Do 6dσ and 6hσ cross in AlHe¹⁴⁺?

An electron in ℝ³ has H = −½Δ − 13/r_A − 2/r_B in atomic units, with A and B fixed R apart. In ξ = (r_A+r_B)/R and η = (r_B−r_A)/R, the level 6dσ has axial angular momentum m = 0, 3 nodes in ξ and 2 nodes in η, and 6hσ has m = 0, no node in ξ and 5 nodes in η (the names are those of the united atom). Are their energies E(R) ever equal?

Bounds are rounded outwards (lower ones down, upper ones up). The column "apart by at least" and the percentage come from the printed bounds.

6dσ starts from charge 15's 6d as −25/8 − (65/126)R². 4sσ, 5pσ and 6dσ never cross, so at large R they end at −169/32 (n = 4 on A), −169/50 (n = 5 on A) and −169/72 (n = 6 on A), 6dσ with parabolic numbers n₁ = 3, n₂ = 2. There it is about −169/72 − 2/R + 18/(13R²).
6hσ starts from charge 15's 6h as −25/8 − 0.04209R². The levels 1sσ, 2pσ, … differ only in η nodes and never cross. At large R the first 5 go to A's n = 1 to 5, so 6hσ ends at −169/72 on A, with n = 6 and parabolic numbers n₁ = 0, n₂ = 5. There it is about −169/72 − 2/R − 90/(13R²).
These series put 6dσ lower at small R and 6hσ lower at large R.

With E = −2p²/R², 2r_Ar_B(H−E) is the sum of X = −∂(ξ²−1)∂ + p²(ξ²−1) − 15Rξ on ξ > 1 and Y = −∂(1−η²)∂ + p²(1−η²) − 11Rη on |η| < 1. 6dσ pairs X's fourth eigenvalue α with Y's third β, and 6hσ the lowest with the sixth. As α + β grows with p and vanishes at the level, a level is above a trial energy exactly when its α + β > 0 there. On Laguerre and Legendre series, X and Y are diagonal plus a sum of squares. Dropping the squares beyond a cut gives exact floors under α and β, and zeroing the coefficients beyond it gives ceilings.
At R = 0.8 and p = 1.01, 6dσ has α ≤ −8.4 and β ≤ 8.2, so α + β ≤ −0.2; 6hσ has α ≥ −30.5 and β ≥ 30.8, so α + β ≥ 0.3. So 6dσ < −2(1.01/0.8)² < 6hσ.
At R = 1.2 and p = 1.5, 6dσ has α ≥ −9.53 and β ≥ 9.68, so α + β ≥ 0.15; 6hσ has α ≤ −32.5 and β ≤ 31.9, so α + β ≤ −0.6. So 6hσ < −2(1.5/1.2)² < 6dσ.
Hence they cross between 0.8 and 1.2. At 1.2, cuts at N Laguerre and L Legendre terms give:
N | L | 6hσ | 6dσ | apart by at least | time
5 | 7 | [−3.39, −3.14] | [−3.48, −3.05] | overlap | 20 ms
6 | 9 | [−3.1940, −3.1917] | [−3.1055, −3.1054] | 0.0862 | 20 ms

Bisecting [0.8, 1.2], with cuts that enclose each level to 1/30 of their difference before rounding:
R | 6dσ | 6hσ | lower | N, L (each the larger of the two levels')
1 | [−3.1681, −3.1680] | [−3.1700, −3.1699] | 6hσ | 7, 10
0.9 | [−3.202, −3.201] | [−3.162, −3.160] | 6dσ | 7, 9
0.95 | [−3.185, −3.184] | [−3.166, −3.165] | 6dσ | 7, 9
0.98 | [−3.1747, −3.1746] | [−3.1681, −3.1680] | 6dσ | 7, 10
0.99 | [−3.1714, −3.1713] | [−3.1691, −3.1689] | 6dσ | 7, 10
0.995 | [−3.16966, −3.16965] | [−3.16948, −3.16947] | 6dσ | 7, 11
0.998 | [−3.1687, −3.1686] | [−3.1698, −3.1697] | 6hσ | 7, 10
A crossing lies in [0.995, 0.998], a range of 0.30%. The product RE falls as R grows, by the virial theorem, so the energy there is between 0.998×(−3.1687)/0.995 ≥ −3.179 and 0.995×(−3.1696)/0.998 ≤ −3.160, using long cuts for 6dσ's floor at 0.998 and its ceiling at 0.995.

There, uncertified, 6dσ has kinetic energy 2.84, ⟨ξ⟩ = 2.88 and ⟨η⟩ = −0.18 in its eigenfunctions of X and Y, and 6hσ has 3.26, 4.34 and −0.09, so the slopes differ by 0.42/0.995 ≈ 0.42. Both have m = 0, yet the non-crossing rule fails, because α is a further conserved quantity: about −8.97 for 6dσ and −31.3 for 6hσ.

Since RE falls, on a stretch [x, y] the difference 6dσ − 6hσ is at least (y × 6dσ's floor at y − x × 6hσ's ceiling at x)/y:
on [2.22, 2.5], (2.22×3.44 − 2.5×2.87)/2.5 ≥ 0.184;
on [2.01, 2.22], (2.01×3.36 − 2.22×2.91)/2.22 ≥ 0.132;
on [1.84, 2.01], (1.84×3.31 − 2.01×2.94)/2.01 ≥ 0.0900;
on [1.71, 1.84], (1.71×3.27 − 1.84×2.97)/1.84 ≥ 0.0689;
on [1.61, 1.71], (1.61×3.25 − 1.71×2.99)/1.71 ≥ 0.0699;
on [1.52, 1.61], (1.52×3.24 − 1.61×3.01)/1.61 ≥ 0.0488;
on [1.446, 1.52], (1.446×3.22 − 1.52×3.03)/1.52 ≥ 0.0332;
on [1.2, 1.22], (1.2×3.191 − 1.22×3.1)/1.22 ≥ 0.0386.
With 5 more such stretches, not shown, that excludes a crossing from 1.2 to 2.5.